Temple and Schur bounds for Mn₃Ni₂ as an open chain of 5

Sites 1, 5 are Ni²⁺ (s = 1); sites 2, 3, 4 are Mn²⁺ (s = 5/2). H = Σ J Sᵢ·Sⱼ over 4 bonds (model values, cm⁻¹):
J = 5 on 1–2, 4–5
J = 2 on 2–3, 3–4
Bound E(S), the lowest energy of total spin S, and find the ground state's spin.

Bounds are rounded outwards (lower ones down, upper ones up), and the squared elements w and the terms of Schur's sum are rounded up. Errors and differences come from the printed numbers.

With S(…) summing spins, H is H₀ = 5 S₁·S₂ + 5 S₄·S₅ + 2 S(1,2,4,5)·S₃ plus V = −2 S₁·S₃ − 2 S₃·S₅. If S(1,2), S(4,5) and S(1,2,4,5) have spins a, b and c, H₀ has Kambe's levels ε = 2.5 a(a+1) + 2.5 b(b+1) − c(c+1) + S(S+1) − 62.5. Piece by piece,
  −2 S₁·S₃ ≥ −2×1×(5/2) = −5
  −2 S₃·S₅ ≥ −2×(5/2)×1 = −5
So V ≥ −5 − 5 = −10.

By Weyl, a sector's nth level is at least its nth ε − 10; ρ is this bound for n = 2. Its first Kambe state has ⟨H⟩ = η ≥ E, where each bond of V adds J × projection factors × the dot product of the groups it joins. V's squared elements w to other states follow from 6j symbols, and only nonzero ones are listed. Temple gives E ≥ η − Σw/(ρ − η) if η < ρ. The Schur complement gives E ≥ L if L < ρ and Σ w/(ε − 10 − L) ≤ η − L.

S = 1/2, 18 multiplets: (a, b, c) = (3/2, 3/2, 3) at ε = −55, (3/2, 3/2, 2) at −49, (3/2, 5/2, 3) at −42.5, (5/2, 3/2, 3) at −42.5, …
  η = −55 − 2×(−1/5)×(−10) − 2×(−1/5)×(−10) = −63, and ρ = −59.
  To (3/2, 5/2, 3) at −42.5: w = 2²×14/9 < 6.223
  To (5/2, 3/2, 3) at −42.5: w = 2²×14/9 < 6.223
  To (3/2, 5/2, 2) at −36.5: w = 2²×7/900 < 0.03112
  To (5/2, 3/2, 2) at −36.5: w = 2²×7/900 < 0.03112
  Temple: E ≥ −63 − 12.50824/4 ≥ −66.128, worse than Weyl's −65.
  Schur: L = −64.079 works, as 6.223/11.579 + 6.223/11.579 + 0.03112/17.579 + 0.03112/17.579 ≤ 0.5375 + 0.5375 + 0.0018 + 0.0018 = 1.0786 ≤ 1.079.

S = 3/2, 33 multiplets: (a, b, c) = (3/2, 3/2, 3) at ε = −52, (3/2, 5/2, 4) at −47.5, (5/2, 3/2, 4) at −47.5, (3/2, 3/2, 2) at −46, …
  η = −52 − 2×(−1/5)×(−17/2) − 2×(−1/5)×(−17/2) = −58.8, and ρ = −57.5.
  To (3/2, 5/2, 4) at −47.5: w = 2²×9/8 = 4.5
  To (5/2, 3/2, 4) at −47.5: w = 2²×9/8 = 4.5
  To (3/2, 5/2, 3) at −39.5: w = 2²×2023/1800 < 4.496
  To (5/2, 3/2, 3) at −39.5: w = 2²×2023/1800 < 4.496
  To (3/2, 5/2, 2) at −33.5: w = 2²×32/1125 < 0.1138
  To (5/2, 3/2, 2) at −33.5: w = 2²×32/1125 < 0.1138
  Temple: E ≥ −58.8 − 18.2196/1.3 ≥ −72.816, worse than Weyl's −62.
  Schur: L = −61.696 works, as 4.5/4.196 + 4.5/4.196 + 4.496/12.196 + 4.496/12.196 + 0.1138/18.196 + 0.1138/18.196 ≤ 1.0725 + 1.0725 + 0.3687 + 0.3687 + 0.0063 + 0.0063 = 2.895 ≤ 2.896.

Diagonalization certifies −63.63741 ≤ E(1/2) ≤ −63.63740. Errors from that upper end, relative to η − E ≈ −63 + 63.6374 = 0.6374, with Schur and Ritz keeping the lowest Kambe states exactly:
  Weyl: ≥ −65 (214%)
  Temple: ≥ −66.128 (391%)
  1 to 2 states: ≥ −64.079 (69%), ≤ −63 (100%)
  4 states: ≥ −63.652 (2.3%), ≤ −63.610 (4.3%)
  6 states: ≥ −63.652 (2.3%), ≤ −63.610 (4.3%)
  9 states: ≥ −63.63755 (0.024%), ≤ −63.63701 (0.061%)
Second-order perturbation theory, −63 − 6.223/12.5 − 6.223/12.5 − 0.03112/18.5 − 0.03112/18.5 ≈ −63.999, is too low by 57% of η − E.

For other spins Weyl gives E(5/2) ≥ −57 from (3/2, 3/2, 3), E(7/2) ≥ −50 from (3/2, 3/2, 3), E(9/2) ≥ −41 from (3/2, 3/2, 3), and no less for the rest. So S = 1/2 is lowest, by between −61.696 + 63.6374 = 1.9414 and −58.8 + 63.63741 = 4.83741 cm⁻¹.